Order of two Bloch levels at Γ in a base-centred orthorhombic lattice with space group Cmcm

A particle in the infinite continuum has H = −∇² + V, with

V = −5 C₁ − 4 C₂
C₁ = cos x sin y sin z
C₂ = cos 3x cos y

The coordinates are the phases bᵢ·r of the conventional cell's reciprocal basis, so ∇² = ∂x² + 1.5∂y² + 2∂z², with energies in units of ħ²b₁²/2m. Reciprocal vectors G = (h, j, l) have integer entries with h + j even, and |G|² = h² + 1.5j² + 2l².

At Bloch vector k = (0, 0, 0), sector A is even under (x, y, z) → (−x, y, z) and (−x, −y, −z), and odd under (x, −y, z + π). Sector B is even under (−x, y, z) and (x, y, −z + π), and odd under (−x, −y, z + π). Bound their lowest levels, E_A and E_B, and Δ = E_B − E_A.

Bounds are rounded outwards (lower ones down, upper ones up). Percentages, and bounds on Δ for this V, come from the printed numbers.

Term by term V ≥ −(5×1 + 4×1) = −9, and subdividing the cell proves V ≥ v = −6.41.

Sector A has symmetrized waves of kinetic energy 2, 4.5, 6, …, of which eight are needed.

function | kinetic energy t | mean square
f₁ = cos z | 2 | 1/2
f₂ = cos 2y cos z | 8 | 1/4
f₃ = cos x sin y sin 2z | 10.5 | 1/8
f₄ = cos 3x cos y cos z | 12.5 | 1/8
f₅ = cos 2x sin 2y sin 2z | 18 | 1/8
f₆ = cos 4x sin 2y sin 2z | 30 | 1/8
f₇ = cos 6x cos z | 38 | 1/4
f₈ = cos 6x cos 2y cos z | 44 | 1/8

C₁f₁ = (1/2) f₃
C₂f₁ = f₄
Vf₁ = −2.5 f₃ − 4 f₄
C₁f₄ = (1/8) f₅ + (1/8) f₆
C₂f₄ = (1/4) f₁ + (1/4) f₂ + (1/4) f₇ + (1/4) f₈
Vf₄ = −f₁ − f₂ − 0.625 f₅ − 0.625 f₆ − f₇ − f₈

So f₁ has energy θ = 2, and squared couplings (after normalization) w₃ = 2.5²/4 = 1.5625 and w₄ = 4²/4 = 4. Orthogonal to f₁ and f₄, H ≥ t + v ≥ 4.5 − 6.41 = −1.91. So E = −1.92 is a lower bound if the Schur complement of H − E on f₁ and f₄ is nonnegative. Each other function lowers that by at most the product of its couplings over t + v − E, which leaves 1/2 × [[a, b], [b, c]], with
a = 3.92 − 1.5625/6.01 ≥ 3.66
c = 3.605 − 0.5/3.51 − (25/256)/13.51 − (25/256)/25.51 − 0.5/33.51 − 0.25/39.51 ≥ 3.43
b = −1
As a > 0 and ac ≥ b², E_A ≥ −1.92. From above, f₁ + u f₄ has energy (2 − 2 u + 3.125 u²)/(1 + 0.25 u²), and u = 0.37 gives E_A ≤ 1.64.

Sector B starts at t = 2, 2.5, 4.5, …, of which nine are needed.

function | t | mean square
g₁ = sin z | 2 | 1/2
g₂ = cos x sin y | 2.5 | 1/4
g₃ = cos 2x sin z | 6 | 1/4
g₄ = cos 2y sin z | 8 | 1/4
g₅ = cos 2x sin 2y | 10 | 1/4
g₆ = cos x sin y cos 2z | 10.5 | 1/8
g₇ = cos 2x cos 2y sin z | 12 | 1/8
g₈ = cos 3x cos y sin z | 12.5 | 1/8
g₉ = cos 4x sin 2y | 22 | 1/4

C₁g₁ = (1/2) g₂ − (1/2) g₆
C₂g₁ = g₈
Vg₁ = −2.5 g₂ + 2.5 g₆ − 4 g₈
C₁g₂ = (1/4) g₁ + (1/4) g₃ − (1/4) g₄ − (1/4) g₇
C₂g₂ = (1/4) g₅ + (1/4) g₉
Vg₂ = −1.25 g₁ − 1.25 g₃ + 1.25 g₄ − g₅ + 1.25 g₇ − g₉

Here θ = 2, and w₂ = 2.5²/2 = 3.125, w₆ = 2.5²/4 = 1.5625 and w₈ = 4²/4 = 4. Keeping g₁ and g₂, with E = −1.92 below 4.5 − 6.41:
a = 3.92 − 1.5625/6.01 − 4/8.01 ≥ 3.16
c = 2.21 − 0.78125/1.51 − 0.78125/3.51 − 0.5/5.51 − 0.390625/7.51 − 0.5/17.51 ≥ 1.298
b = −1.25
As a > 0 and ac ≥ b², E_B ≥ −1.92. From above, g₁ + u g₂ has energy (2 − 2.5 u + 1.25 u²)/(1 + 0.5 u²), and u = 1.2 gives E_B ≤ 0.47.

So far −3.56 ≤ Δ ≤ 2.39, which leaves the order open. Now let P project on a sector's n functions of least kinetic energy, listed above or not. Ritz's upper bound ignores the rest. Schur's lower bound keeps the couplings to them, but lowers V to −6.41 among them. Aronszajn's lowers W = V + 6.41 ≥ 0 to WP(PWP)⁻¹PW, and also bounds the second level, which Temple's inequality needs.

sector | n | Ritz (upper) | Schur | Aronszajn | Temple | (upper − best lower)/splitting | time
A | 1 | 2.00 | −1.92 | −1.92 | no bound | 244% | 4 ms
A | 3 | 2.00 | 0.75 | 0.93 | no bound | 67% | 4 ms
A | 7 | 1.458 | 1.439 | 1.440 | 1.283 | 1.1% | 4 ms
A | 16 | 1.4510 | 1.4434 | 1.4436 | 1.3469 | 0.46% | 4 ms
A | 38 | 1.44576 | 1.44482 | 1.44483 | 1.42733 | 0.058% | 6 ms
A | 87 | 1.4449661 | 1.4449630 | 1.4449631 | 1.4448427 | 0.00019% | 16 ms
B | 1 | 2.00 | −4.45 | −3.95 | no bound | 371% | 3 ms
B | 3 | 0.47 | −1.63 | −1.04 | no bound | 94% | 2 ms
B | 7 | 0.18 | −0.49 | −0.38 | −1.78 | 35% | 2 ms
B | 17 | −0.123 | −0.172 | −0.169 | −0.422 | 2.9% | 3 ms
B | 38 | −0.1578 | −0.1595 | −0.1595 | −0.1782 | 0.11% | 5 ms
B | 85 | −0.159219 | −0.159252 | −0.159251 | −0.159897 | 0.0020% | 11 ms

Hence −1.6042171 ≤ Δ ≤ −1.6041821, and B is lower. Among all the levels at this k (uncertified), E_A is band 5 and E_B is band 2.

First-order perturbation theory gives Δ = 0, missing the splitting. Second order gives 2 − 1.5625/8.5 − 4/10.5 ≈ 1.4352 for A, which is provably too low, by about 0.61% of |Δ|. For B it gives 2 − 3.125/0.5 − 1.5625/8.5 − 4/10.5 ≈ −4.8148, which is provably too low, by about 290% of |Δ|.

With λV in place of V, the two unrounded second-order sums predict Δ ≈ −6.25 λ².

λ | predicted | certified Δ
−1 | −6.25 | [−1.61, −1.60]
0.25 | −0.391 | [−0.263, −0.262]
0.5 | −1.56 | [−0.692, −0.691]
1 | −6.25 | [−1.61, −1.60]
2 | −25.0 | [−3.36, −3.35]
4 | −100 | [−6.03, −6.02]